Barta bounds for the 6fφ level of LiHe⁴⁺ at R = 6

An electron in ℝ³ has H = −½Δ − 3/r_A − 2/r_B in atomic units, with A and B fixed 6 apart. With ξ = (r_A+r_B)/6 and η = (r_B−r_A)/6, 6fφ is ρ³e^(3iφ)f(ξ)g(η), in cylindrical ρ and φ, where f has 2 nodes and g has no node. We enclose its energy E without any integral.

Bounds are rounded outwards (lower ones down, upper ones up). Gaps come from the printed bounds.

For E = −(1/18)p², 2r_Ar_B(H−E) acts on fg as the sum of
X = −(ξ²−1)∂² − 8ξ∂ + p²(ξ²−1) − 30ξ and Y = −(1−η²)∂² + 8η∂ + p²(1−η²) − 6η.
X's third eigenvalue α and Y's lowest β grow with p and cancel at 6fφ, so α + β ≥ 0 at some p proves E ≥ −(1/18)p². Barta's inequality, applied between the nodes, keeps them within the ranges of Xf/f and Yg/g for trial functions with the right numbers of nodes. These ratios have poles unless Xf and Yg vanish at the nodes.

From below, take p = 2.255, t = (ξ−1)/(ξ+1) in [0,1), and f = (ξ+1)^(2.66) e^(−2.255ξ)h(t). Then Xf/f has the term (4.51×6.66 − 30)ξ ≥ 0.0366, and the rest is −22.6366 − 15.0556t − [t(1−t)²h″ + (4 − 5.7t − 7.32t²)h′]/h. Put h = (t−0.325)(t−0.535)exp(∫v dt) with v = ℓ + (t−0.325)(t−0.535)(0.01), where ℓ ≈ 0.0219 + 0.3061t has the least degree that makes Xf vanish at 0.325 and 0.535. That makes the rest
−2.9468 − 4.0253t + 4.1506t² + 0.7885t³ + 0.1711t⁴ − 0.0772t⁵ − 0.0057t⁶ − 0.0001t⁷,
whose turning and end values are −2.9468 at t = 0, −3.8429 at 0.43 and −1.9449 at 1. Adding the ξ term's 0.0366, α ≥ −3.807.
Put g = exp(∫v dη) with v = 0.81 + 0.54η. Then Yg/g = 5.0850 − 6η − 5.0850η² − (1−η²)(1.1961 + 0.8748η + 0.2916η²) + 8η(0.81 + 0.54η)
= 3.8889 − 0.3948η + 0.1395η² + 0.8748η³ + 0.2916η⁴,
whose turning and end values are 3.8400 at η = −1, 4.0303 at −0.52, 3.8086 at 0.32 and 4.8000 at 1. So β ≥ 3.808, α + β ≥ 0.001, and E ≥ −(1/18)(2.255)² ≥ −0.2826. Here and below, coefficients are shown rounded, but each step and value uses the exact ones.

From above, take p = 2.24, and f = (ξ+1)^(2.69) e^(−2.24ξ)h(t). Then Xf/f has the term (4.48×6.69 − 30)ξ ≤ −0.0288, and the rest is −22.8112 − 15.3061t − [t(1−t)²h″ + (4 − 5.58t − 7.38t²)h′]/h. Put h = (t−0.329)(t−0.538)exp(∫v dt) with v = ℓ + (t−0.329)(t−0.538)(0.01), where ℓ ≈ 0.1840 − 0.0243t has the least degree that makes Xf vanish at 0.329 and 0.538. That makes the rest
−3.9613 − 0.1768t + 0.1797t² + 0.0163t³ + 0.0363t⁴ − 0.0062t⁵ + 0.0009t⁶ − 0.0001t⁷,
whose turning and end values are −3.9613 at t = 0, −4.0016 at 0.44 and −3.9113 at 1. Adding the ξ term's −0.0288, α ≤ −3.940.
Put g = exp(∫v dη) with v = 0.85 + 0.39η. Then Yg/g = 5.0176 − 6η − 5.0176η² − (1−η²)(1.1125 + 0.663η + 0.1521η²) + 8η(0.85 + 0.39η)
= 3.9051 + 0.137η − 0.9372η² + 0.663η³ + 0.1521η⁴,
whose turning and end values are 2.3200 at η = −1, 3.9104 at 0.08, 3.8057 at 0.70 and 3.9200 at 1. So β ≤ 3.920, α + β ≤ −0.02, and E ≤ −(1/18)(2.24)² ≤ −0.2787.

At p = 2.255, α's floor −3.807 becomes −6.32 with the node 0.325 at 0.315, −21.28 with the node 0.325 at 0.335, −35.40 with the node 0.535 at 0.525, −7.29 with the node 0.535 at 0.545 and −3.807 without the coefficient 0.01. At p = 2.255, β's floor 3.808 becomes −1.68 without the coefficient 0.81 and −0.48 without the coefficient 0.54. Without (ξ+1)^(2.66), Xf/f would fall like −11.96ξ and give no bound.

Tuning p, the nodes and the polynomials in the two exponents, of the listed degrees in t and η, gives these bounds on E. It starts from a fit to the finite-difference results below. The slack is how far the floors lie under α and β at the true p.
degrees | lower | upper | gap/(−E) | slack under α, β | time
2, 0 | −0.356 | −0.262 | 34% | 0.003, 10 | 90 ms
2, 1 | −0.308 | −0.277 | 11% | 0.003, 4 | 0.1 s
3, 2 | −0.28066 | −0.27969 | 0.35% | 3×10⁻⁵, 0.09 | 0.1 s
3, 3 | −0.280138 | −0.280098 | 0.014% | 3×10⁻⁵, 0.001 | 90 ms
4, 4 | −0.280138 | −0.280121 | 0.0061% | 3×10⁻⁶, 0.001 | 0.1 s
5, 6 | −0.28013105 | −0.28013086 | 6.8×10⁻⁵% | <10⁻⁶, 2×10⁻⁵ | 0.1 s

Finite differences, uncertified, give E ≈ −0.280131 and α = −β ≈ −3.862, with f vanishing at t ≈ 0.328 and 0.537. At degree 2, the best Yg/g touches its floor at −1.00 (weight 0.08) and 0.31 (weight 0.92), the weights being the Lagrange multipliers of the search for the highest floor. As a distribution these have ⟨η⟩ = 0.21 and ⟨η²⟩ = 0.17, against the true 0.19 and 0.15.